Five protons and five neutrons in the 0g9/2 shell with a schematic force: bounds on the lowest I = 2, T = 0 level

Five protons and five neutrons occupy one j = 9/2 orbit, a finite basis of 20 states. In MeV,
H = n₀ − 3 n₂ − 3 n₃ + 3 n₄ + 3 n₅ + 3 n₆ + 2 n₇ + 3 n₈,
where n_J counts the pairs of angular momentum J = 0, …, 9 (isospin 1 for even J, 0 for odd). Bound E, the lowest of the 39 levels with total spin I = 2 and isospin T = 0.

Bounds are rounded outwards (lower ones down, upper ones up), and the certificate's collected terms down. Gaps and percentages come from the printed numbers.

⟨H⟩ depends only on the mean n_J ≥ 0, so minimizing it under any conditions that every state obeys bounds E from below. There are 10·9/2 = 45 pairs, so E ≥ 45·(−3) = −135. Written as a sum over pairs, T² fixes Y = n₀ + n₂ + n₄ + n₆ + n₈ at T(T + 1)/2 + 3·10·8/8 = 30. Likewise I² fixes X = 2 n₁ + 6 n₂ + 12 n₃ + 20 n₄ + 30 n₅ + 42 n₆ + 56 n₇ + 72 n₈ + 90 n₉ at I(I + 1) + 10·8·j(j + 1) = 6 + 1980 = 1986. These sum rules give −48.55, at n₂ = 254/11, n₈ = 76/11 and n₉ = 15.

The square of the rank-k multipole operator (k = 2, …, 9) can't be negative. Recoupled into pairs, it is G_k = 10 + 2 Σ R_k(J) n_J ≥ 0, with R_k(J) = −10(−1)^J{9/2 9/2 J; 9/2 9/2 k} (a 6j symbol). The isovector one (k ≥ 1) is G′_k = 30 + 2 (Σ_(J even) − 3 Σ_(J odd)) R_k(J) n_J ≥ 0. The SO(5) quasi-spin Casimir gives n₀ = [(10 − v)(16 − v)/4 + t(t + 1)]/10 at seniority v and reduced isospin t. State counting allows (v, t) = (4, 1), (6, 2), (6, 0), (8, 1) and (10, 0), with n₀ = 2, 8/5, 1, 3/5 and 0, so n₀ ≤ 2.

Of these 18 inequalities the minimum violates five. Each step imposes the violated one that raises the bound most. Only the closest runners-up are named, and bounds come from the unrounded minima.
1. G₉ = 10 − (92378 n₀ − 75582 n₁ + 50388 n₂ − 27132 n₃ + 11628 n₄ − 3876 n₅ + 969 n₆ − 171 n₇ + 19 n₈ − n₉)/46189 is −15.2 there. Imposing G₉ ≥ 0 gives E ≥ −15.42, at n₂ ≈ 13.52, n₃ ≈ 8.10, n₈ ≈ 16.48 and n₉ ≈ 6.90. In its place, G′₃ (which was −19) would give −22.53, G′₁ (which was −78) would give −23.26 and G₆ (which was −13) would give −28.70.
2. G₆ = 10 + (858 n₀ + 130 n₁ − 416 n₂ − 160 n₃ + 328 n₄ + 104 n₅ − 365 n₆ + 247 n₇ − 75 n₈ + 9 n₉)/429 is −8.87 there. Imposing G₆ ≥ 0 gives E ≥ 1.65, at n₀ ≈ 2.71, n₂ ≈ 9.19, n₃ ≈ 9.27, n₈ ≈ 18.11 and n₉ ≈ 5.73. In its place, G₃ (which was −10) would give −3.42, G′₃ (which was −12) would give −11.99 and G₄ (which was −8.7) would give −12.04.
3. G₃ = 10 − (6006 n₀ + 4550 n₁ + 2093 n₂ − 555 n₃ − 2429 n₄ − 2709 n₅ − 1120 n₆ + 1568 n₇ + 2940 n₈ − 1764 n₉)/3003 is −14.5 there. Imposing G₃ ≥ 0 gives E ≥ 5.86, at n₀ ≈ 0.256, n₂ ≈ 10.77, n₃ ≈ 6.34, n₄ ≈ 5.78, n₈ ≈ 13.19 and n₉ ≈ 8.66. In its place, G′₃ (which was −15) would give 2.96.
4. G₄ = 10 + (2574 n₀ + 1534 n₁ + 39 n₂ − 1041 n₃ − 1051 n₄ − 51 n₅ + 984 n₆ + 664 n₇ − 1116 n₈ + 324 n₉)/1287 is −8.27 there. Imposing G₄ ≥ 0 gives E ≥ 9.76, at n₁ ≈ 2.024, n₂ ≈ 12.119, n₃ ≈ 2.507, n₄ ≈ 6.100, n₆ ≈ 1.109, n₈ ≈ 10.672 and n₉ ≈ 10.469. In its place, G′₃ (which was −5.0) would give 6.78.
5. G′₂ = 30 + (66 n₀ − 174 n₁ + 43 n₂ − 69 n₃ + n₄ + 57 n₅ − 32 n₆ + 96 n₇ − 12 n₈ − 108 n₉)/33 is −9.2 there. Imposing G′₂ ≥ 0 gives E ≥ 14.82, at n₁ ≈ 1.35, n₂ ≈ 11.48, n₃ ≈ 3.06, n₄ ≈ 5.77, n₆ ≈ 1.98, n₇ ≈ 1.44, n₈ ≈ 10.77 and n₉ ≈ 9.15. In its place, G′₁ (which was −18) would give 13.73.
6. G′₁ = 30 − (198 n₀ − 570 n₁ + 174 n₂ − 450 n₃ + 118 n₄ − 234 n₅ + 30 n₆ + 78 n₇ − 90 n₈ + 486 n₉)/99 is −12.2 there. Imposing G′₁ ≥ 0 gives E ≥ 16.42, at n₀ ≈ 1.02, n₁ ≈ 0.275, n₂ ≈ 9.54, n₃ ≈ 5.43, n₄ ≈ 4.47, n₆ ≈ 3.54, n₇ ≈ 1.00, n₈ ≈ 11.43 and n₉ ≈ 8.29.
Now all 18 hold. For a certificate, subtract the conditions with rounded multipliers, collect terms, and give all 45 pairs the lowest coefficient:
H ≥ H − 2.72 G₉ − 1.797 G₆ − 0.9535 G₃ − 1.212 G₄ − 0.4762 G′₂ − 0.1312 G′₁ − 4.982 (Y − 30) − 0.05159 (X − 1986)
≥ 166.8707 − 3.3430 n₀ − 3.3431 n₁ − 3.3438 n₂ − 3.3432 n₃ − 3.3426 n₄ − 1.1564 n₅ − 3.3436 n₆ − 3.3432 n₇ − 3.3429 n₈ − 3.3436 n₉
≥ 166.8707 − 45·3.3438 ≥ 16.39. The unrounded certificate, which isn't printed, proves the stronger 16.42.
Leaving out one group at a time, the linear program falls to 3.02 without the odd-rank G_k, to 3.51 without the even-rank G_k and to 9.76 without the G′_k, and can spare seniority.

Trial states in this sector bound E from above. One of greatest G₂, with n_J ≈ 1.50, 1.78, 4.78, 2.04, 6.83, 2.59, 5.96, 2.82, 10.93, 5.77, gives E ≤ 65.64. The best I = 2, T = 0 vector in 3,512 determinants (2 s), with n_J ≈ 0.80, 1.09, 6.22, 2.16, 5.89, 2.73, 6.91, 3.33, 10.17, 5.68, gives E ≤ 59.41. The best vector's excess of 43.02 MeV over 16.39 comes from the certificate's terms (multiplier times value in the unrounded state), led by 2.72·3.27 for G₉ (21%), 1.797·4.64 for G₆ (19%), 1.212·6.04 for G₄ (17%), 0.4762·15.0 for G′₂ (17%) and 2.1874·2.73 for n₅ (14%).

For O of the form a†a†a† (T1) or a†a†a (T2), the three-body terms of O†O + OO† ≥ 0 cancel, which leaves 49 matrix conditions on the n_J, of size ≤ 10. Step 6 violates 34, above all T2 at rank 5/2 and isospin 1/2. That one implies 69 n₀ − 34 n₁ + 6 n₂ − 38 n₃ + 38 n₄ + 58 n₅ − 11 n₆ + 98 n₇ − 16 n₈ − 31 n₉ ≥ 0, where step 6 has −299, and this cut alone gives 23.17. With all 49, a minimum (uncertified) has n_J ≈ 0.66, 0.92, 7.52, 3.25, 5.77, 1.38, 5.57, 2.83, 10.48, 6.63.
conditions | E ≥ | gap | time
sum rules | −48.55 | 521% | <1 ms
linear program | 16.42 | 208% | 4 ms
+ T1 | 36.31 | 112% | 40 ms
+ T2 | 43.60 | 76% | 0.1 s
Gaps to the upper bound are shares of the 20.71 MeV of binding below 80.12, the mean energy of all T = 0 states. So 43.60 ≤ E ≤ 59.41 MeV, with the lower bound from the T2 row, whose own certificate isn't printed.

Nearby spins have these numbers of levels, two lower bounds and upper bound.
I | levels | linear program | + T1, T2 | E ≤
0 | 2 | 18.41 | 43.28 | 70.63
1 | 36 | 16.21 | 43.37 | 50.41
2 | 39 | 16.42 | 43.60 | 59.41
3 | 67 | 16.73 | 43.95 | 52.96
4 | 66 | 17.35 | 44.41 | 59.13
5 | 90 | 18.13 | 45.00 | 53.30
6 | 80 | 19.07 | 45.72 | 55.01
7 | 95 | 20.16 | 46.60 | 56.39
The lowest T = 0 level lies at or below 50.41. Run on all 25 possible spins, listed or not, the linear program leaves I ≤ 19 for it, the least bound among the rest being 50.56 at I = 20. Adding T1 and T2 leaves I ≤ 10, the least bound among the rest being 50.56 at I = 20, where only the linear program was run.